Temple and Schur bounds for Fe₅ as a four-armed star

All 5 sites are Fe³⁺ (s = 5/2). H = Σ J Sᵢ·Sⱼ over 4 bonds (model values, cm⁻¹):
J = 40 on 1–3
J = 30 on 1–2, 1–4, 1–5
Bound E(S), the lowest energy of total spin S, and find the ground state's spin.

Bounds are rounded outwards (lower ones down, upper ones up), and the squared elements w and the terms of Schur's sum are rounded up. Errors and differences come from the printed numbers.

With S(…) summing spins, H is H₀ = 30 S₁·S(2,3,4,5) plus V = 10 S₁·S₃. If S(2,5), S(2,4,5) and S(2,3,4,5) have spins a, b and c, H₀ has Kambe's levels ε = −15 c(c+1) + 15 S(S+1) − 131.25. Also 10 S₁·S₃ ≥ −10×(5/2)×(5/2 + 1) = −87.5.

By Weyl, a sector's nth level is at least its nth ε − 87.5; ρ is this bound for n = 2. Its first Kambe state has ⟨H⟩ = η ≥ E, where each bond of V adds J × projection factors × the dot product of the groups it joins. V's squared elements w to other states follow from 6j symbols, and only nonzero ones are listed. Temple gives E ≥ η − Σw/(ρ − η) if η < ρ. The Schur complement gives E ≥ L if L < ρ and Σ w/(ε − 87.5 − L) ≤ η − L.

S = 15/2, 56 multiplets: (a, b, c) = (5, 15/2, 10) at ε = −825, (4, 13/2, 9) at −525, (5, 13/2, 9) at −525, (5, 15/2, 9) at −525, …
  η = −825 + 10×(1/4)×(−55/2) = −893.75, and ρ = −612.5.
  To (5, 15/2, 9) at −525: w = 10²×4725/1216 < 388.6
  Temple: E ≥ −893.75 − 388.6/281.25 ≥ −895.14.
  Schur: L = −895.13 works, as 388.6/282.63 ≤ 1.375 ≤ 1.38.

S = 13/2, 79 multiplets: (a, b, c) = (4, 13/2, 9) at ε = −750, (5, 13/2, 9) at −750, (5, 15/2, 9) at −750, (3, 11/2, 8) at −480, …
  η = −750 + 10×(5/18)×(−25) = −7375/9, between −819.445 and −819.444. The lowest ε is degenerate, so Weyl's E ≥ −837.5 stands.

Diagonalization certifies −894.91347 ≤ E(15/2) ≤ −894.91346. Errors from that upper end, relative to η − E ≈ −893.75 + 894.91346 = 1.16346, with Schur and Ritz keeping the lowest Kambe states exactly:
  Weyl: ≥ −912.5 (1512%)
  Temple: ≥ −895.14 (19%)
  1 state: ≥ −895.13 (19%), ≤ −893.75 (100%)
  4 states: ≥ −894.91437 (0.078%), ≤ −894.9068 (0.57%)
  10 states: ≥ −894.91347 (<0.01%), ≤ −894.91344 (<0.01%)
Second-order perturbation theory, −893.75 − 388.6/300 ≈ −895.05, is too low by 12% of η − E.

For other spins Weyl gives E(11/2) ≥ −762.5 from (3, 11/2, 8), E(9/2) ≥ −687.5 from (2, 9/2, 7), E(17/2) ≥ −657.5 from (5, 15/2, 10), and no less for the rest. So S = 15/2 is lowest, by between −837.5 + 894.91346 = 57.41346 and −819.444 + 894.91347 = 75.46947 cm⁻¹.